Choosing operators to bound an electron attachment energy: 7 electrons in 6 orbitals of the radical anion of acrylic acid with its C2–H8 bond stretched to 1.55 Å

C₃H₄O₂⁻, the radical anion of acrylic acid (SMILES C=CC(=O)O, with its heavy atoms numbered from the left), with its C2–H8 bond stretched from 1.09 to 1.55 Å. Bond lengths in Å: C1–C2, C2–C3 1.39; C3–O4 1.26. We keep 7 electrons in 6 localized ROHF/6-31G orbitals of the doublet, and freeze the other 32. Filled in the mean field: 1 = σ(C2–H8), 2 = π(C3–O4), 3 = π(C1–C2–C3). Half filled: 4 = p(C1) − p(C3). Empty: 5 = π*(C2–C3), 6 = σ*(C2–H8).

Let a_p and b_p remove an up and a down electron from orbital p, and E_pq = a_p†a_q + b_p†b_q. Then H = Σ h_pq E_pq + ½ Σ (pq|rs) (E_pq E_rs − δ_qr E_ps) is defined by these rounded integrals, with h_pq = h_qp and (pq|rs) = (qp|rs) = (rs|pq). Any others are set to zero. That can drop small repulsion integrals, apart from their mean field, which we add to h. With that and the rounding, this H is only a model of the active space. Energies are in millihartree.
h11 = −2159, h22 = −1988, h33 = −2063, h44 = −1593, h55 = −1690, h66 = −1820, h16 = −286, h23 = −92, h24 = −25, h25 = 28, h34 = 180, h35 = −148, h45 = −19
(11|11) = 542, (11|22) = 207, (11|33) = 335, (11|44) = 254, (11|55) = 299, (11|66) = 538, (22|22) = 617, (22|33) = 233, (22|44) = 242, (22|55) = 376, (22|66) = 210, (33|33) = 423, (33|44) = 350, (33|55) = 372, (33|66) = 371, (44|44) = 375, (44|55) = 313, (44|66) = 273, (55|55) = 454, (55|66) = 331, (66|66) = 581
(13|13) = 15, (16|16) = 160, (24|24) = 42, (25|25) = 73, (34|34) = 87, (35|35) = 74, (45|45) = 75
(11|25) = −22, (11|34) = −46, (11|35) = 73, (11|45) = −36, (22|16) = 22, (22|23) = 22, (22|24) = 95, (22|25) = 90, (22|34) = −58, (22|35) = −39, (22|45) = 104, (33|16) = 94, (33|24) = −31, (33|25) = −40, (33|34) = −21, (33|35) = 58, (33|45) = −44, (44|16) = 54, (44|24) = −29, (44|34) = 48, (44|45) = −45, (55|16) = 80, (55|23) = 25, (55|25) = −43, (55|34) = −72, (55|45) = 46, (66|16) = 23, (66|25) = −28, (66|34) = −52, (66|35) = 90, (66|45) = −45
(16|34) = −20, (16|35) = 37, (16|45) = −19, (23|34) = −20, (23|35) = −17, (23|45) = 26, (24|25) = 48, (24|45) = 20, (25|34) = 19, (34|35) = −20, (34|45) = −45, (35|45) = −44

Let E₁ be the lowest energy of this finite-basis H for 7 electrons with total spin 1/2 (sector 1), and E₂ that for 8 electrons with total spin 0 (sector 2), in the same orbitals. To bound E₂ − E₁ we need both energies from both sides. ⟨H⟩ is linear in the moments γ_pq = ⟨E_pq⟩ and Γ(pq|rs) = ⟨E_pq E_rs⟩ − δ_qr γ_ps, the spin-free one- and two-electron reduced density matrices (RDMs). As H is real, we can take the state to be real, with γ_pq = γ_qp and Γ(pq|rs) = Γ(rs|pq) = Γ(qp|sr). Minimizing ⟨H⟩ over all values of the moments that meet a chosen set of necessary conditions is a semidefinite program, and gives a lower bound (the variational 2-RDM method, or bootstrap).

Our operators are the excitations E_pq, the triplet excitations M_pq = √6 b_p†a_q, the singlet pairs S_pq = b_q a_p + b_p a_q, the triplet pairs T_pq = √6 a_q a_p, the hole pairs S† and T†, and c_p = √2 a_p and c†. The square roots only clear fractions. Averaging a state over all directions of its spin leaves γ and Γ unchanged, so we always do so, for trial states too. Then γ and Γ determine the averages of our operators' products. Normal ordering gives
⟨E_pq†E_rs⟩ = δ_pr γ_qs + Γ(qp|rs)
⟨M_pq†M_rs⟩ = 3δ_pr γ_qs − Γ(qp|rs) − 2Γ(qs|rp)
⟨S_pq†S_rs⟩ = Γ(pr|qs) + Γ(ps|qr)
For holes, add 2δ_pq w_rs + 2δ_rs w_pq − δ_ps w_rq − δ_rq w_ps to each Γ(pq|rs), where w = δ − γ.

The N-representability conditions that we impose are:
- Sum rules, two for the number of electrons and one for the total spin: in sector 1, Σ γ_pp = 7, Σ_r Γ(pq|rr) = 6γ_pq and Σ Γ(pq|qp) = −12, and in sector 2, Σ γ_pp = 8, Σ_r Γ(pq|rr) = 7γ_pq and Σ_r Γ(pr|rq) = −2γ_pq.
- Box bounds: 0 ≤ γ_pp ≤ 2, 0 ≤ Γ(pp|qq) ≤ 4, and any other γ is within ±1 and Γ within ±2.
- ⟨A†A⟩ ≥ 0 for each single operator A above.
- The square O†O has ⟨O†O⟩ ≥ 0 for every real combination O of the operators in a chosen basis, so that their moment matrix ⟨A†B⟩ is positive semidefinite. It has a block for each type of operator, and the constant 1 counts as type E. Complete blocks give the P (S, T), Q (S†, T†) and G (E, M) conditions.

This H is small enough to diagonalize, so we do that first. To make a trial state for each sector, we take the main kets of its exact lowest state, and optimize and round their amplitudes. Each trial state, which we don't normalize, gives an upper bound. In its kets, pq creates the singlet pair a_p†b_q† + a_q†b_p†, pp creates a_p†b_p†, and a lone p creates a_p†.
ψ₁ = 100|11 22 33 4⟩ − 16|22 33 66 4⟩ − 8|11 22 55 4⟩ + 6|11 22 33 5⟩ + 6|11 22 34 5⟩ − 6|11 33 55 4⟩ − 5|11 22 55 3⟩ + 4|11 33 44 5⟩ + 4|11 33 45 2⟩ − 3|11 22 44 5⟩ − 3|11 22 45 3⟩ + 3|11 33 44 2⟩ + 2|11 25 44 3⟩ + 2|16 22 33 5⟩ − 2|16 22 35 4⟩ − 2|16 22 44 3⟩ + 2|22 55 66 4⟩ − |22 33 66 5⟩ − |22 34 66 5⟩ + |33 55 66 4⟩
Its energy is U₁ ≈ −7851.812, and its correlation energy, counted from its first ket, is 54. The orbitals hold 1.95, 1.99, 1.97, 1.00, 0.05 and 0.05 electrons, each rounded separately.

ψ₂ = 100|11 22 33 44⟩ − 15|22 33 44 66⟩ − 14|11 22 33 55⟩ + 13|11 22 33 45⟩ − 8|11 22 44 55⟩ − 7|11 22 34 55⟩ − 5|16 22 33 44⟩ − 4|11 33 44 55⟩ − 3|11 22 35 44⟩ − 2|16 22 35 44⟩ − 2|22 33 45 66⟩ + 2|22 33 55 66⟩ + |16 22 33 55⟩ + |22 34 55 66⟩ + |22 35 44 66⟩ + |22 44 55 66⟩
Its energy is U₂ ≈ −7523.918, and its correlation energy, counted from the determinant of its most occupied natural orbitals, is 56. The orbitals hold 1.95, 2.00, 1.98, 1.92, 0.10 and 0.05 electrons. We also solve each sector with complete blocks beforehand, and use those bounds and the exact energies to decide when to stop.

Each sector's gap is its U minus its lower bound, a gain is a rise of that bound, and the window on E₂ − E₁ is the sum of the two gaps. We use one basis for both sectors. We start with the operators that come nearest to annihilating ψ₁:
Block E: all but the constant, E11, E22, E33, E41, E42, E43, E44, E51, E52, E53, E54, E61, E62, E63 and E64
Block M: all but M12, M41, M42, M43, M44, M51, M52, M53, M54, M61, M62, M63 and M64
Block S: all but S11, S12, S13, S14, S22, S23, S24, S33 and S34
Block S†: all but S11†, S15†, S45†, S46†, S55†, S56† and S66†
Block T: all but T12, T13, T14, T23, T24 and T34
Block T†: all but T15†, T36†, T45†, T46† and T56†
Block c: c5, c6
Block c†: c1†, c2†, c3†
The bounds are then −9680 and −9101.

At each step we look for single operators or groups of up to three that would rule out either sector's minimizer, and shortlist them by cheap estimates that use the trial states. We try each candidate by solving both sectors again, and keep the one that narrows the window most per operator. Those that we show or work through are picked afterwards: the winner, the best for each sector alone, and a sample that favours the better ones. We give each with the lowest eigenvalue that its block would have at each sector's minimizer. It can gain only where that is negative. Choices are made before rounding, and ties or very near ties are broken arbitrarily. Gains, losses and computed bounds follow from the rounded gaps, so a very small gain or loss shows as zero. Moments, matrix entries, weights and other diagnostics are each rounded from unrounded values, so they can disagree in the last digits, or show as zero when small. Numbers are computed in floating point unless they are called proved. Proved bounds are rounded outwards, and their differences come from the printed numbers. By the minimizer we mean the optimal moments, taken near their analytic centre if they aren't unique.

The dual solution is a certificate: it writes ⟨H⟩ as the bound plus nonnegative terms, such as weighted squares. A term's slack is its value in ψ, so the slacks add up to the gap and show where the bound, or ψ, falls short. In a tight certificate, an operator's square can therefore have a large weight only if the operator nearly annihilates ψ. A certificate's split into squares isn't unique, so squares that we quote in different places can come from different splits.

Step 1. The gaps are 1828 and 1577. We try 24 candidates, and show 9.
Sector 1. Terms with most slack, taking at most one from each block: 160(2 + Γ(16|16)) has 271; 96(2 + Γ(24|25)) has 189; 88(2 − Γ(35|45)) has 172.
Sector 1. The off-diagonal moments that lower the minimizer's energy most, relative to ψ₁, are Γ(22|45) = −2 (0.12 in ψ₁; coefficient 208 in ⟨H⟩, counting every term with this moment), Γ(16|16) = −2 (−0.31 in ψ₁; coefficient 160 in ⟨H⟩) and γ35 = 0.68 (−0.02 in ψ₁; coefficient −296 in ⟨H⟩).
The minimizer in sector 1 has Γ(16|35) = −2 (−0.08 in ψ₁; coefficient 74 in ⟨H⟩), Γ(16|16) = −2 (−0.31 in ψ₁; coefficient 160 in ⟨H⟩), γ11 = 1.03, γ55 = 1.36, γ66 = 1.20, Γ(16|53) = −0.63, Γ(16|61) = −0.24 and Γ(35|53) = −0.58. For O = E61 + 0.8 E16 + 0.8 E35,
⟨O†O⟩ = [γ11 + Γ(16|61)] + 0.64[γ66 + Γ(16|61)] + 0.64[γ55 + Γ(35|53)] + 1.6Γ(16|16) + 1.6Γ(16|35) + 1.28Γ(16|53) = 0.79 + 0.61 + 0.50 − 3.20 − 3.20 − 0.81 = −5.31, against 1.4 in ψ₁.
add | eigenvalue in sector 1 | in sector 2 | gain in sector 1 | in sector 2
E22, E53, E61 | −6.8 | −6.2 | 930 | 1051
E43 | −3.6 | −3.4 | 294 | 234
E53 | −3.7 | −3.4 | 538 | 523
E61 | −3.6 | −3.3 | 538 | 599
M43 | −7.3 | −6.4 | 128 | 80
M53 | −10 | −10 | 400 | 429
M54 | −9.0 | −5.2 | 337 | 217
S45† | −8.5 | −6.0 | 604 | 279
T15†, T36†, T56† | −5.0 | −3.6 | 69 | 123
We keep E61, which moves an electron from σ(C2–H8) to σ*(C2–H8).

Step 2. The gaps are 1290 and 978. We try 23 candidates, and show 9.
The minimizer in sector 1 has Γ(35|45) = 2 (0.05 in ψ₁; coefficient −88 in ⟨H⟩) and Γ(25|25) = −2 (−0.12 in ψ₁; coefficient 73 in ⟨H⟩). For A = S55†, B = S22† and C = S34†,
⟨A†A⟩ = 4 − 4γ55 + 2Γ(55|55) = 1.13
⟨A†B⟩ = 2Γ(25|25) = −4, ⟨B†B⟩ = 4 − 4γ22 + 2Γ(22|22) = 0.00
⟨A†C⟩ = 2Γ(35|45) = 4, ⟨B†C⟩ = 2Γ(23|24) = −0.01, ⟨C†C⟩ = 2 − γ33 − γ44 + Γ(33|44) + Γ(34|43) = 0.21
So O = A + 0.8B − 0.8C has ⟨O†O⟩ = −12, against 3.4 in ψ₁.
add | eigenvalue 1 | eigenvalue 2 | gain 1 | gain 2
E11, E52, E54 | −5.9 | −4.0 | 753 | 664
E53 | −3.0 | −2.8 | 379 | 347
E54 | −3.2 | −1.5 | 352 | 173
M43 | −6.9 | −5.9 | 112 | 86
M52 | −7.3 | −7.3 | 283 | 332
S22 | −5.2 | −4.2 | 317 | 308
S45† | −8.4 | −5.9 | 591 | 300
S55† | −6.8 | −5.9 | 479 | 485
T15†, T36†, T56† | −2.6 | −2.6 | 43 | 69
We keep S55†, which puts a singlet pair into π*(C2–C3).

Step 3. The gaps are 811 and 493. We try 25 candidates, and show 8.
The minimizer in sector 1 has Γ(24|25) = −2 (−0.03 in ψ₁; coefficient 96 in ⟨H⟩), γ22 = 1.50, γ44 = 1.12, γ55 = 0.82, Γ(22|22) = 1.01, Γ(44|55) = 0.14 and Γ(45|54) = 0.04. For O = S22† + S45†,
⟨O†O⟩ = [4 − 4γ22 + 2Γ(22|22)] + [2 − γ44 − γ55 + Γ(44|55) + Γ(45|54)] + 4Γ(24|25) = 0.02 + 0.24 − 8.00 = −7.74, against 0.87 in ψ₁.
add | eigenvalue 1 | eigenvalue 2 | gain 1 | gain 2
E43 | −2.9 | −2.7 | 212 | 159
E52 | −2.3 | −2.1 | 209 | 238
M43 | −7.0 | −5.9 | 119 | 99
S22 | −3.1 | −2.5 | 177 | 169
S22, S23, S33 | −5.0 | −4.5 | 253 | 256
S22, S33 | −4.6 | −4.1 | 252 | 255
S24 | −4.2 | −0.16 | 137 | 7
S45† | −8.2 | −6.0 | 613 | 321
We keep S45†, which puts a singlet pair into p(C1) − p(C3) and π*(C2–C3).

Step 4. The gaps are 197.9 and 172.3. We try 20 candidates, and show 8.
Sector 2. Terms with most slack: 38(2 + Γ(25|34)) has 76; the square of E16 + 0.81 E66 + 0.69 E61 + 0.52 E35 + … with weight 101 has 61.
The minimizer in sector 1 has Γ(24|35) = 2 (0.02 in ψ₁; coefficient 0 in ⟨H⟩), γ33 = 1.78, γ44 = 1.09, Γ(24|42) = −0.83 and Γ(35|53) = −0.10. For O = E24 − 0.7 E53,
⟨O†O⟩ = [γ44 + Γ(24|42)] + 0.49[γ33 + Γ(35|53)] − 1.4Γ(24|35) = 0.26 + 0.82 − 2.80 = −1.72, against 0.93 in ψ₁.
add | eigenvalue 1 | eigenvalue 2 | gain 1 | gain 2
E22 | −0.29 | −0.90 | 4.9 | 44.5
E43 | −1.6 | −1.9 | 65.5 | 79.8
E44 | −0.32 | −0.89 | 4.7 | 41.4
E53 | −1.3 | −1.4 | 82.0 | 78.6
M43 | −1.0 | −1.8 | 33.6 | 72.0
S11† | −0.41 | −0.028 | 12.1 | 0.3
S66† | −0.010 | −0.73 | 0.1 | 21.3
T23 | −2.3 | −1.9 | 60.0 | 57.6
We keep E53, which moves an electron from π(C1–C2–C3) to π*(C2–C3).

Step 5. The gaps are 115.9 and 93.7. We try 30 candidates, and show 8.
Sector 1. Terms with most slack: the square of E16 + 0.54 E61 + 0.41 E35 − 0.37 E45 + … with weight 129 has 36; the square of S34† − 0.66 S45† − 0.55 S22† − 0.31 S23† + … with weight 65 has 22.
Sector 1. Off the diagonal, the energy is lowered most by γ35 = 0.24 (−0.02 in ψ₁; coefficient −296 in ⟨H⟩), Γ(22|35) = 0.71 (−0.05 in ψ₁; coefficient −78 in ⟨H⟩) and Γ(16|33) = −0.27 (0.00 in ψ₁; coefficient 188 in ⟨H⟩).
Sector 2. Slack in each block or other part of the certificate, leaving out any that rounds to zero: single operators 2, E 69, M 10, S 4, S† 9.
Sector 2. Terms with most slack: the square of E16 + 0.8 E66 + 0.67 E61 − 0.3 E45 + … with weight 104 has 59.
The minimizer in sector 2 has γ16 = −0.88 (−0.08 in ψ₂; coefficient −572 in ⟨H⟩), γ11 = 1.88, γ66 = 0.33, Γ(16|16) = −0.41 and Γ(16|61) = −0.21. For O = E16 + 0.4 E61 + 0.7,
⟨O†O⟩ = [γ66 + Γ(16|61)] + 0.16[γ11 + Γ(16|61)] + 0.49 + 0.8Γ(16|16) + 1.96γ16 = 0.12 + 0.27 + 0.49 − 0.33 − 1.72 = −1.17, against 0.47 in ψ₂.
add | eigenvalue 1 | eigenvalue 2 | gain 1 | gain 2
1 | −0.10 | −0.78 | 1.7 | 51.7
E22 | −0.28 | −1.1 | 5.4 | 51.2
E33 | −0.14 | −1.3 | 1.6 | 53.0
M52 | −0.42 | −0.030 | 4.4 | 0.4
M63 | −0.16 | −1.2 | 0.0 | 19.0
M64 | −0.54 | −1.3 | 0.0 | 19.3
S11† | −0.47 | −0.054 | 17.2 | 0.8
T14 | 0 | −0.75 | 0.0 | 8.2
We keep E22, which counts the electrons in π(C3–O4).

Step 6. The gaps are 110.5 and 42.5. We try 21 candidates, and show 8.
The minimizer in sector 1 has Γ(25|34) = −0.67 (−0.04 in ψ₁; coefficient 38 in ⟨H⟩) and Γ(11|34) = 0.26 (0.02 in ψ₁; coefficient −92 in ⟨H⟩). For A = E34, B = E44, C = E11 and D = E52,
⟨A†A⟩ = γ44 + Γ(34|43) = 0.26
⟨A†B⟩ = Γ(34|44) = −0.06, ⟨B†B⟩ = γ44 + Γ(44|44) = 1.40
⟨A†C⟩ = Γ(11|34) = 0.26, ⟨B†C⟩ = Γ(11|44) = 1.96, ⟨C†C⟩ = γ11 + Γ(11|11) = 3.31
⟨A†D⟩ = Γ(25|34) = −0.67, ⟨B†D⟩ = Γ(25|44) = −0.36, ⟨C†D⟩ = Γ(11|25) = −0.01, ⟨D†D⟩ = γ22 + Γ(25|52) = 1.59
So O = A + 0.7B − 0.5C + 0.5D has ⟨O†O⟩ = −0.46, against 0.58 in ψ₁.
add | eigenvalue 1 | eigenvalue 2 | gain 1 | gain 2
E11 | −0.42 | −0.074 | 34.8 | 4.7
E11, E44, E52 | −0.72 | −0.14 | 45.1 | 7.4
E54 | −0.24 | −0.15 | 10.0 | 13.4
M41 | −0.29 | −0.19 | 0.0 | 1.9
M42 | −0.16 | −0.043 | 0.6 | 1.1
M61 | −0.32 | −0.29 | 11.2 | 8.3
S24 | −0.15 | −0.0012 | 3.1 | 0.0
T45† | −0.54 | −0.27 | 6.2 | 5.2
We keep E11, which counts the electrons in σ(C2–H8). The sum E11 + E66 counts the electrons in σ(C2–H8) and σ*(C2–H8) together, and that number fluctuates much less than its parts: its variance is 0 in ψ₁, against 0.10 for E11 alone. The new certificate in sector 1 has E11 in the square of E66 − 0.77 E22 + 0.76 E11 + 0.56 E35 + 0.18 E53 + …, with weight 57, and its cross terms with E11 supply 64 of the coefficient 146 of Γ(11|35) in ⟨H⟩.

Step 7. The gaps are 75.7 and 37.8. We try 20 candidates, and show 8.
The minimizer in sector 1 has Γ(16|33) = −0.27 (0.00 in ψ₁; coefficient 188 in ⟨H⟩) and Γ(33|33) = 1.74 (1.95 in ψ₁). For A = E16, B = E33 and C = E11,
⟨A†A⟩ = γ66 + Γ(16|61) = 0.10
⟨A†B⟩ = Γ(16|33) = −0.27, ⟨B†B⟩ = γ33 + Γ(33|33) = 3.59
⟨A†C⟩ = γ16 + Γ(11|16) = −0.03, ⟨B†C⟩ = Γ(11|33) = 3.59, ⟨C†C⟩ = γ11 + Γ(11|11) = 3.75
So O = A + 0.8B − 0.7C has ⟨O†O⟩ = −0.18, against 0.17 in ψ₁.
add | eigenvalue 1 | eigenvalue 2 | gain 1 | gain 2
E33 | −0.24 | −0.054 | 13.1 | 3.4
E43 | −0.51 | −0.13 | 19.6 | 4.2
E54 | −0.25 | −0.14 | 10.9 | 13.8
M41 | −0.23 | −0.15 | 0.0 | 0.4
M42, M44, M61 | −0.39 | −0.33 | 10.0 | 11.4
T23 | −0.11 | 0.017 | 1.3 | 0.0
T23, T34 | −0.18 | 0.0052 | 2.2 | 0.0
T45† | −0.45 | −0.25 | 8.5 | 3.5
We keep E54, which moves an electron from p(C1) − p(C3) to π*(C2–C3). To see why E45 and E54 go together, note that E45|11 22 33 55⟩ = E54|11 22 33 44⟩. These kets have amplitudes −14 and 100 in ψ₂, so they cancel in E45 + 0.14 E54. Its square averages to 0.073 in ψ₂, against 0.11 for E45 alone.

Step 8. The gaps are 64.8 and 24.03. We try 18 candidates, and show 8.
Sector 2. Slack by part: single operators 3.7, E 12.9, M 5.0, S 0.6, S† 1.4, T† 0.4.
The minimizer in sector 2 has Γ(11|66) = 0.11 (0.01 in ψ₂), Γ(16|16) = −0.47 (−0.29 in ψ₂; coefficient 160 in ⟨H⟩), γ11 = 1.93, γ66 = 0.09 and Γ(16|61) = 0.04. For O = M16 − 0.2 M61,
⟨O†O⟩ = [3γ66 − 2Γ(11|66) − Γ(16|61)] + 0.04[3γ11 − 2Γ(11|66) − Γ(16|61)] + 1.2Γ(16|16) = 0.01 + 0.22 − 0.56 = −0.33, against 0.015 in ψ₂.
add | eigenvalue 1 | eigenvalue 2 | gain 1 | gain 2
E33 | −0.19 | −0.032 | 11.2 | 2.23
E43 | −0.37 | −0.14 | 17.8 | 3.05
M54 | −0.22 | −0.0060 | 3.7 | 0.19
M61 | −0.27 | −0.35 | 5.5 | 9.92
S11 | −0.22 | −0.22 | 4.3 | 5.47
S33 | −0.051 | −0.019 | 1.3 | 0.35
S34 | −0.21 | −0.024 | 8.5 | 0.29
S11†, S66† | −0.28 | −0.25 | 13.3 | 12.94
We keep E43, which moves an electron from π(C1–C2–C3) to p(C1) − p(C3).

Step 9. The gaps are 47.0 and 20.98. We try 20 candidates, and show 10.
The minimizer in sector 2 has Γ(11|11) = 1.856 (1.94 in ψ₂), Γ(13|13) = −0.017 (0.000 in ψ₂; coefficient 15 in ⟨H⟩), γ11 = 1.928, γ33 = 1.963, γ55 = 0.11, Γ(15|15) = 0, Γ(33|33) = 1.944, Γ(35|35) = −0.18 and Γ(55|55) = 0.05. For O = S11† + S33† + 0.1 S55†,
⟨O†O⟩ = [4 − 4γ11 + 2Γ(11|11)] + [4 − 4γ33 + 2Γ(33|33)] + 0.01[4 − 4γ55 + 2Γ(55|55)] + 4Γ(13|13) + 0.4Γ(15|15) + 0.4Γ(35|35) = 0.000 + 0.036 + 0.037 − 0.068 + 0.000 − 0.072 = −0.067, against 0.089 in ψ₂.
add | eigenvalue 1 | eigenvalue 2 | gain 1 | gain 2
1 | −0.027 | −0.0029 | 5.0 | 0.72
E44 | −0.11 | −0.020 | 4.8 | 0.90
M54 | −0.092 | −0.0024 | 1.9 | 0.15
M61 | −0.36 | −0.38 | 8.7 | 14.18
S11 | −0.29 | −0.25 | 7.2 | 8.89
S11† | −0.094 | −0.044 | 1.4 | 0.14
S15† | −0.021 | −0.015 | 0.3 | 0.33
T36† | −0.12 | −0.025 | 2.3 | 0.44
T36†, T46†, T56† | −0.12 | −0.062 | 2.3 | 0.92
T45† | −0.024 | −0.024 | 0.1 | 0.53
We keep M61, which moves an electron from σ(C2–H8) to σ*(C2–H8) and flips its spin. Note that M16|22 33 44 66⟩ = −M61|11 22 33 44⟩. These kets have amplitudes −15 and 100 in ψ₂, so they cancel in M16 − 0.15 M61. Its square averages to 0.0006 in ψ₂, against 0.13 for M16 alone. The new certificate in sector 2 has M61 in the square of M16 + 0.22 M22 + 0.19 M11 − 0.17 M61 + …, with weight 61, and its cross terms with M61 supply 63 of the coefficient 160 of Γ(16|16) in ⟨H⟩.

Step 10. The gaps are 38.3 and 6.80. We try 23 candidates, and show 10.
Sector 2. Slack by part: E 3.5, M 1.4, S 0.1, S† 1.4, T† 0.4.
The minimizer in sector 1 has Γ(16|33) = −0.12 (0.00 in ψ₁; coefficient 188 in ⟨H⟩) and Γ(16|61) = −0.07 (0.00 in ψ₁; coefficient 160 in ⟨H⟩). For A = E16, B = E33, C = E11 and D = E61,
⟨A†A⟩ = γ66 + Γ(16|61) = 0.08
⟨A†B⟩ = Γ(16|33) = −0.12, ⟨B†B⟩ = γ33 + Γ(33|33) = 3.71
⟨A†C⟩ = γ16 + Γ(11|16) = 0.06, ⟨B†C⟩ = Γ(11|33) = 3.68, ⟨C†C⟩ = γ11 + Γ(11|11) = 3.76
⟨A†D⟩ = Γ(16|16) = −0.36, ⟨B†D⟩ = Γ(16|33) = −0.12, ⟨C†D⟩ = Γ(11|16) = 0.05, ⟨D†D⟩ = γ11 + Γ(16|61) = 1.85
So O = A + 0.7B − 0.6C + 0.2D has ⟨O†O⟩ = −0.20, against 0.11 in ψ₁.
add | eigenvalue 1 | eigenvalue 2 | gain 1 | gain 2
E33 | −0.17 | −0.039 | 11.2 | 2.34
E42 | −0.036 | −0.0092 | 1.2 | 0.43
M44, M53, M54 | −0.20 | −0.045 | 6.0 | 0.64
M54 | −0.12 | −0.016 | 2.3 | 0.07
S11 | −0.084 | −0.028 | 0.5 | 0.00
S33 | −0.067 | −0.025 | 2.0 | 0.21
S11†, S66† | −0.19 | −0.10 | 6.6 | 1.25
S15† | −0.020 | −0.010 | 0.2 | 0.29
T36†, T46†, T56† | −0.15 | −0.066 | 3.0 | 0.66
T46† | −0.032 | −0.016 | 0.5 | 0.06
We keep E33, which counts the electrons in π(C1–C2–C3). Note that E11|11 22 33 4⟩ = E33|11 22 33 4⟩. So this ket of ψ₁ is annihilated by E11 − E33. Its square averages to 0.14 in ψ₁, against 3.9 for E11 alone. The new certificate in sector 1 has E33 in the square of E16 − 0.59 E24 + 0.52 E33 − 0.37 E11 + …, with weight 68.

Step 11. The gaps are 27.08 and 4.46. We try 27 candidates, and show 10.
The minimizer in sector 1 has γ66 = 0.083 (0.053 in ψ₁), Γ(11|11) = 1.862 (1.94 in ψ₁), γ11 = 1.931, Γ(11|66) = 0.034 and Γ(66|66) = 0.055. For O = E11 + 0.9 E66 − 2,
⟨O†O⟩ = [γ11 + Γ(11|11)] + 0.81[γ66 + Γ(66|66)] + 4 + 1.8Γ(11|66) − 4γ11 − 3.6γ66 = 3.793 + 0.112 + 4.000 + 0.061 − 7.724 − 0.299 = −0.057, against 0.0010 in ψ₁.
add | eigenvalue 1 | eigenvalue 2 | gain 1 | gain 2
1 | −0.019 | −0.0022 | 5.72 | 0.79
E42 | −0.043 | −0.0090 | 1.59 | 0.42
E44 | −0.13 | −0.013 | 5.72 | 0.79
E52 | −0.029 | −0.0049 | 2.74 | 0.42
M41 | −0.0018 | −0.022 | 0.00 | 0.12
M44 | −0.055 | 0 | 0.72 | 0.00
S33 | −0.032 | −0.020 | 1.15 | 0.36
S15† | −0.0093 | −0.0045 | 0.04 | 0.08
S46† | −0.0016 | −0.011 | 0.02 | 0.06
T45† | −0.045 | −0.018 | 1.05 | 0.39
We keep the constant.

Step 12. The gaps are 21.36 and 3.67. We try 24 candidates, and show 7.
The minimizer in sector 1 has Γ(11|25) = −0.12 (−0.07 in ψ₁; coefficient −44 in ⟨H⟩) and Γ(11|22) = 3.81 (3.87 in ψ₁). For A = S12†, B = S36† and C = S15†,
⟨A†A⟩ = 2 − γ11 − γ22 + Γ(11|22) + Γ(12|21) = 0.000
⟨A†B⟩ = Γ(13|26) + Γ(16|23) = 0.000, ⟨B†B⟩ = 2 − γ33 − γ66 + Γ(33|66) + Γ(36|63) = 0.029
⟨A†C⟩ = −γ25 + Γ(11|25) + Γ(12|51) = −0.011, ⟨B†C⟩ = Γ(13|56) + Γ(16|53) = 0.041, ⟨C†C⟩ = 2 − γ11 − γ55 + Γ(11|55) + Γ(15|51) = 0.054
So O = A − 0.8B + 0.7C has ⟨O†O⟩ = −0.016, against 0.032 in ψ₁.
add | eigenvalue 1 | eigenvalue 2 | gain 1 | gain 2
E42 | −0.037 | −0.010 | 2.24 | 0.30
E63 | −0.016 | −0.0024 | 0.09 | 0.02
M41 | −0.016 | −0.025 | 0.02 | 0.10
M43, M54 | −0.047 | −0.035 | 1.95 | 0.33
M53 | −0.052 | −0.012 | 0.93 | 0.16
S33, S34 | −0.089 | −0.056 | 3.23 | 0.84
S15† | −0.013 | −0.0018 | 0.09 | 0.02
We keep E42, which moves an electron from π(C3–O4) to p(C1) − p(C3).

Step 13. The gaps are 19.12 and 3.37. We try 24 candidates, and show 7.
Sector 1. Terms with most slack: the square of E35 − 0.85 E45 + 0.57 E16 + 0.46 E66 + … with weight 93 has 4.9; the square of M33 + 0.76 M55 − 0.46 M32 + 0.41 M34 + … with weight 16 has 2.3; the square of S22† − 0.91 S34† + 0.3 S45† + 0.3 S23† + … with weight 85 has 2.0.
Sector 2. Slack by part: E 2.26, M 0.51, S 0.35, S† 0.23, T† 0.02.
Sector 2. Terms with most slack: the square of E16 + 0.37 E35 − 0.24 E11 + 0.35 + … with weight 224 has 1.0; the square of S55 − 0.43 S35 + 0.19 S45 + 0.12 S44 + … with weight 8.4 has 0.35.
The minimizer in sector 1 has Γ(35|45) = 0.105 (0.05 in ψ₁; coefficient −88 in ⟨H⟩), Γ(45|55) = −0.015 (0.006 in ψ₁; coefficient 92 in ⟨H⟩), Γ(34|45) = 0.229 (0.15 in ψ₁; coefficient −90 in ⟨H⟩), Γ(33|44) = 1.93, Γ(34|43) = −0.91, Γ(35|44) = −0.017, Γ(44|55) = 0.057, Γ(45|54) = 0.023 and Γ(55|55) = 0.036. For O = S55 + 0.9 S45 − 0.4 S34,
⟨O†O⟩ = 2Γ(55|55) + 0.81[Γ(44|55) + Γ(45|54)] + 0.16[Γ(33|44) + Γ(34|43)] + 3.6Γ(45|55) − 1.6Γ(35|45) − 0.72[Γ(34|45) + Γ(35|44)] = 0.072 + 0.065 + 0.163 − 0.054 − 0.168 − 0.153 = −0.075, against 0.090 in ψ₁.
add | eigenvalue 1 | eigenvalue 2 | gain 1 | gain 2
E52 | −0.019 | −0.0025 | 1.66 | 0.14
M42 | −0.0087 | −0.0019 | 0.20 | 0.05
M44, M53, M54 | −0.11 | −0.052 | 3.92 | 0.78
M52 | −0.013 | −0.0036 | 0.17 | 0.06
M53 | −0.046 | −0.010 | 0.53 | 0.11
S33, S34 | −0.090 | −0.057 | 2.91 | 0.83
S34 | −0.055 | −0.036 | 1.66 | 0.31
We keep S34, which takes a singlet pair from π(C1–C2–C3) and p(C1) − p(C3). The new certificate in sector 1 has S34 in the square of S55 + 0.88 S45 + 0.6 S44 − 0.36 S34 + …, with weight 24, and its cross terms with S34 supply −35 of the coefficient −88 of Γ(35|45) in ⟨H⟩.

Step 14. The gaps are 17.46 and 3.06. We try 25 candidates, and show 11.
The minimizer in sector 1 has Γ(35|35) = −0.24 (−0.16 in ψ₁; coefficient 74 in ⟨H⟩). For A = M35, B = M24 and C = M53,
⟨A†A⟩ = 3γ55 − 2Γ(33|55) − Γ(35|53) = 0.091
⟨A†B⟩ = −2Γ(23|54) − Γ(24|53) = −0.026, ⟨B†B⟩ = 3γ44 − 2Γ(22|44) − Γ(24|42) = 0.07
⟨A†C⟩ = −3Γ(35|35) = 0.72, ⟨B†C⟩ = −Γ(24|35) − 2Γ(25|34) = 0.14, ⟨C†C⟩ = 3γ33 − 2Γ(33|55) − Γ(35|53) = 5.77
So O = A + 0.5B − 0.14C has ⟨O†O⟩ = −0.026, against 0.046 in ψ₁.
add | eigenvalue 1 | eigenvalue 2 | gain 1 | gain 2
E52 | −0.019 | −0.0026 | 1.25 | 0.16
M43, M54 | −0.041 | −0.034 | 1.41 | 0.08
M44, M52, M53 | −0.11 | −0.017 | 3.22 | 0.22
M52 | −0.019 | −0.0035 | 0.22 | 0.07
M53 | −0.045 | −0.013 | 0.67 | 0.09
S22 | −0.026 | −0.0058 | 1.36 | 0.10
S33 | −0.041 | −0.025 | 1.25 | 0.52
S11† | −0.057 | −0.034 | 0.01 | 0.09
S46† | −0.00018 | −0.0048 | 0.00 | 0.00
T34 | −0.0051 | 0.011 | 0.01 | 0.00
T45† | −0.013 | −0.0074 | 0.13 | 0.13
We keep S33, which takes a singlet pair from π(C1–C2–C3). Note that S55|11 22 55 4⟩ = S33|11 22 33 4⟩. These kets have amplitudes −8 and 100 in ψ₁, so they cancel in S55 + 0.08 S33. Its square averages to 0.024 in ψ₁, against 0.049 for S55 alone. The new certificate in sector 1 has S33 in the square of S55 + 0.65 S45 + 0.4 S44 + 0.1 S33 + …, with weight 38, and its cross terms with S33 supply 15 of the coefficient 74 of Γ(35|35) in ⟨H⟩.

Step 15. The gaps are 16.21 and 2.542. We try 25 candidates, and show 10.
The minimizer in sector 1 has γ45 = 0.12 (0.06 in ψ₁; coefficient −38 in ⟨H⟩) and Γ(14|51) = −0.12 (−0.06 in ψ₁; coefficient 0 in ⟨H⟩). For A = M15, B = M14, C = M12 and D = M13,
⟨A†A⟩ = 3γ55 − 2Γ(11|55) − Γ(15|51) = 0.0185
⟨A†B⟩ = 3γ45 − 2Γ(11|45) − Γ(14|51) = 0.0368, ⟨B†B⟩ = 3γ44 − 2Γ(11|44) − Γ(14|41) = 0.126
⟨A†C⟩ = 3γ25 − 2Γ(11|25) − Γ(12|51) = 0.042, ⟨B†C⟩ = 3γ24 − 2Γ(11|24) − Γ(12|41) = −0.014, ⟨C†C⟩ = 3γ22 − 2Γ(11|22) − Γ(12|21) = 0.19
⟨A†D⟩ = 3γ35 − 2Γ(11|35) − Γ(13|51) = −0.021, ⟨B†D⟩ = 3γ34 − 2Γ(11|34) − Γ(13|41) = 0.006, ⟨C†D⟩ = 3γ23 − 2Γ(11|23) − Γ(12|31) = 0.00, ⟨D†D⟩ = 3γ33 − 2Γ(11|33) − Γ(13|31) = 0.17
So O = A − 0.3B − 0.2C + 0.1D has ⟨O†O⟩ = −0.0060, against 0.019 in ψ₁.
add | eigenvalue 1 | eigenvalue 2 | gain 1 | gain 2
E52 | −0.022 | −0.0028 | 1.27 | 0.189
M12 | −0.015 | −0.0011 | 0.02 | 0.004
M44 | −0.066 | 0 | 1.06 | 0.000
M63 | −0.017 | −0.031 | 0.01 | 0.005
S11 | −0.066 | −0.031 | 0.05 | 0.000
S22 | −0.031 | −0.0060 | 2.13 | 0.161
S11† | −0.055 | −0.030 | 0.02 | 0.097
S11†, S66† | −0.17 | −0.12 | 0.55 | 0.549
T23, T24, T34 | −0.020 | 0.012 | 0.07 | 0.000
T36†, T46†, T56† | −0.0049 | −0.0055 | 0.01 | 0.020
We keep S22, which takes a singlet pair from π(C3–O4).

Step 16. The gaps are 14.08 and 2.381. We try 25 candidates, and show 7.
Sector 1. Terms with most slack: the square of E16 + 0.43 E35 + 0.3 E33 − 0.59 + … with weight 176 has 2.3; the square of M55 + 0.9 M33 + 0.8 M34 − 0.36 M32 + … with weight 16 has 2.3; the square of S55 + 0.72 S45 + 0.31 S25 − 0.27 S34 + … with weight 61 has 1.5.
The minimizer in sector 1 has Γ(25|34) = −0.09 (−0.04 in ψ₁; coefficient 38 in ⟨H⟩) and Γ(25|66) = 0.022 (0.000 in ψ₁; coefficient −56 in ⟨H⟩). For A = E25, B = E66, C = E43 and D = E52,
⟨A†A⟩ = γ55 + Γ(25|52) = 0.0232
⟨A†B⟩ = Γ(25|66) = 0.0224, ⟨B†B⟩ = γ66 + Γ(66|66) = 0.134
⟨A†C⟩ = Γ(25|34) = −0.0926, ⟨B†C⟩ = Γ(34|66) = 0.005, ⟨C†C⟩ = γ33 + Γ(34|43) = 1.03
⟨A†D⟩ = Γ(25|25) = −0.1562, ⟨B†D⟩ = Γ(25|66) = 0.022, ⟨C†D⟩ = Γ(25|43) = 0.002, ⟨D†D⟩ = γ22 + Γ(25|52) = 1.94
So O = A − 0.2B + 0.1C + 0.08D has ⟨O†O⟩ = −0.0021, against 0.012 in ψ₁.
add | eigenvalue 1 | eigenvalue 2 | gain 1 | gain 2
E52 | −0.017 | −0.0025 | 1.03 | 0.164
M43 | −0.020 | −0.010 | 0.50 | 0.093
M63 | −0.00033 | −0.036 | 0.00 | 0.004
S11†, S66† | −0.15 | −0.13 | 0.41 | 0.547
T15† | −0.0034 | −0.0036 | 0.00 | 0.020
T15†, T46†, T56† | −0.0055 | −0.0077 | 0.01 | 0.039
T46† | −0.00039 | −0.0020 | 0.00 | 0.012
We keep E52, which moves an electron from π(C3–O4) to π*(C2–C3).

Step 17. The gaps are 13.05 and 2.217. We try 26 candidates, and show 5.
The minimizer in sector 1 has Γ(55|55) = 0.049 (0.024 in ψ₁) and Γ(34|45) = 0.25 (0.15 in ψ₁; coefficient −90 in ⟨H⟩). For A = M55, B = M35 and C = M44,
⟨A†A⟩ = 3γ55 − 3Γ(55|55) = 0.030
⟨A†B⟩ = −3Γ(35|55) = −0.037, ⟨B†B⟩ = 3γ55 − 2Γ(33|55) − Γ(35|53) = 0.109
⟨A†C⟩ = −Γ(44|55) − 2Γ(45|54) = −0.10, ⟨B†C⟩ = −2Γ(34|45) − Γ(35|44) = −0.45, ⟨C†C⟩ = 3γ44 − 3Γ(44|44) = 2.94
So O = A + 0.9B + 0.2C has ⟨O†O⟩ = −0.033, against 0.11 in ψ₁.
add | eigenvalue 1 | eigenvalue 2 | gain 1 | gain 2
M42 | −0.0046 | −0.0014 | 0.15 | 0.008
M44 | −0.048 | 0 | 0.91 | 0.000
M54 | −0.040 | −0.010 | 0.56 | 0.016
S11†, S66† | −0.16 | −0.086 | 0.42 | 0.521
T15† | −0.0016 | −0.0034 | 0.00 | 0.021
We keep M44, which flips the spin in p(C1) − p(C3).

Step 18. The gaps are 12.14 and 2.217. We try 22 candidates, and show 8.
Sector 2. Terms with most slack: the square of E16 + 0.59 E35 − 0.25 E45 + 0.24 E33 + … with weight 206 has 0.8; the square of M31 − 0.99 M46 − 0.6 M36 − 0.51 M13 + … with weight 2.6 has 0.24.
The minimizer in sector 1 has Γ(35|35) = −0.22 (−0.16 in ψ₁; coefficient 74 in ⟨H⟩) and Γ(34|45) = 0.22 (0.15 in ψ₁; coefficient −90 in ⟨H⟩). For A = M35, B = M44 and C = M53,
⟨A†A⟩ = 3γ55 − 2Γ(33|55) − Γ(35|53) = 0.106
⟨A†B⟩ = −2Γ(34|45) − Γ(35|44) = −0.407, ⟨B†B⟩ = 3γ44 − 3Γ(44|44) = 2.94
⟨A†C⟩ = −3Γ(35|35) = 0.649, ⟨B†C⟩ = −2Γ(34|45) − Γ(35|44) = −0.41, ⟨C†C⟩ = 3γ33 − 2Γ(33|55) − Γ(35|53) = 5.81
So O = A + 0.1B − 0.1C has ⟨O†O⟩ = −0.010, against 0.016 in ψ₁.
add | eigenvalue 1 | eigenvalue 2 | gain 1 | gain 2
M12 | −0.0091 | −0.00052 | 0.00 | 0.001
M52 | −0.012 | −0.0022 | 0.17 | 0.017
M53 | −0.045 | −0.0087 | 0.81 | 0.052
S24 | −0.0092 | −0.00013 | 0.43 | 0.003
S11†, S66† | −0.13 | −0.086 | 0.37 | 0.521
T15†, T36†, T56† | −0.00012 | −0.0053 | 0.00 | 0.029
T36† | −0.000023 | −0.0021 | 0.00 | 0.015
T46† | −0.00029 | −0.0019 | 0.00 | 0.010
We keep M53, which moves an electron from π(C1–C2–C3) to π*(C2–C3) and flips its spin. Note that M35|11 22 55 4⟩ = −M53|11 22 33 4⟩. These kets have amplitudes −8 and 100 in ψ₁, so they cancel in M35 − 0.08 M53. Its square averages to 0.034 in ψ₁, against 0.072 for M35 alone.

Step 19. The gaps are 11.33 and 2.165. We try 21 candidates, and show 10.
add | eigenvalue 1 | eigenvalue 2 | gain 1 | gain 2
E41 | −0.0023 | −0.011 | 0.00 | 0.105
M41 | −0.000061 | −0.024 | 0.00 | 0.083
M42 | −0.0078 | −0.0016 | 0.31 | 0.017
M52 | −0.010 | −0.0023 | 0.20 | 0.024
M63 | −0.023 | −0.031 | 0.00 | 0.021
S23 | −0.00070 | −0.00072 | 0.03 | 0.017
S24 | −0.013 | −0.00016 | 0.58 | 0.004
S11† | −0.059 | −0.037 | 0.01 | 0.151
S11†, S66† | −0.15 | −0.12 | 0.25 | 0.481
T15† | −0.00040 | −0.0031 | 0.00 | 0.011
We keep S24, which takes a singlet pair from π(C3–O4) and p(C1) − p(C3). The new certificate in sector 1 has S24 in the square of S55 + 0.93 S45 + 0.35 S44 + 0.1 S24 + …, with weight 45, and its cross terms with S24 supply 7.9 of the coefficient 40 of Γ(24|45) in ⟨H⟩.

Step 20. The gaps are 10.75 and 2.161. We try 21 candidates, and show 8.
add | eigenvalue 1 | eigenvalue 2 | gain 1 | gain 2
M43 | −0.016 | −0.0081 | 0.47 | 0.051
M51, M63, M64 | −0.031 | −0.049 | 0.00 | 0.028
M52 | −0.010 | −0.0022 | 0.18 | 0.023
S11† | −0.043 | −0.037 | 0.01 | 0.151
S11†, S66† | −0.14 | −0.12 | 0.22 | 0.480
S15† | −0.012 | −0.00020 | 0.06 | 0.002
S66† | −0.022 | −0.038 | 0.01 | 0.002
T36† | −0.000030 | −0.0018 | 0.01 | 0.006
We keep M43, which moves an electron from π(C1–C2–C3) to p(C1) − p(C3) and flips its spin.

With 20 operators added, the gaps are 10.28 and 2.110. We stop here, because little is left to gain in this way. Complete blocks would leave 9.13 and 1.475. This is what each of the earlier choices is now worth:
operators | loss in sector 1 if removed | in sector 2
E61 | 26.0 | 25.38
S55† | 6.25 | 4.12
S45† | 9.78 | 1.01
E53 | 14.18 | 9.42
E22 | 2.40 | 0.101
E11 | 33.0 | 7.25
E54 | 5.39 | 12.20
E43 | 6.12 | 2.74
M61 | 14.85 | 14.67
E33 | 4.73 | 1.94
1 | 3.15 | 0.337
E42 | 0.77 | 0.045
S34 | 3.08 | 0.665
S33 | 0.82 | 0.560
S22 | 1.58 | 0.143
E52 | 1.66 | 0.153
M44 | 1.33 | 0.000
M53 | 0.89 | 0.014
S24 | 0.72 | 0.004

The sum-of-squares certificate for the conditions that we chose, rounded to rational numbers and verified in exact arithmetic, proves E₁ ≥ −7862.10. These are some of its main squares:
weight | operator | slack
298 | E16 + 0.18 E61 − 0.16 E11 + 0.26 + … | 1.4
144 | E66 + 0.98 E11 + 0.4 E35 − 2.36 + … | 0.3
55 | M16 − 0.17 M61 + 0.03 M66 + … | 0.1
44 | S55 + 0.98 S45 + 0.32 S44 − 0.29 S34 + … | 0.9
Since E16 puts an electron into the nearly full σ(C2–H8), it nearly annihilates ψ₁, and its square averages to only 0.056 there.

The sum-of-squares certificate for the conditions that we chose, rounded to rational numbers and verified in exact arithmetic, proves E₂ ≥ −7526.029. These are some of its main squares:
weight | operator | slack
305 | E16 − 0.24 E66 − 0.18 E11 + 0.45 + … | 0.56
201 | E35 + 0.33 E66 + 0.29 E33 − 0.77 + … | 0.40
75 | E45 − 0.43 E66 − 0.38 E11 + 0.72 + … | 0.07
62 | M16 − 0.32 M66 − 0.17 M61 − 0.04 M11 + … | 0.03

With the trial states, we have proved −7862.10 ≤ E₁ ≤ −7851.81 and −7526.03 ≤ E₂ ≤ −7523.91, and so 325.78 ≤ E₂ − E₁ ≤ 338.19. In particular, sector 1 is the lower. This holds for this rounded H, and is not a bound for the real molecule. Our earlier diagonalization gave E₂ − E₁ ≈ 328.42.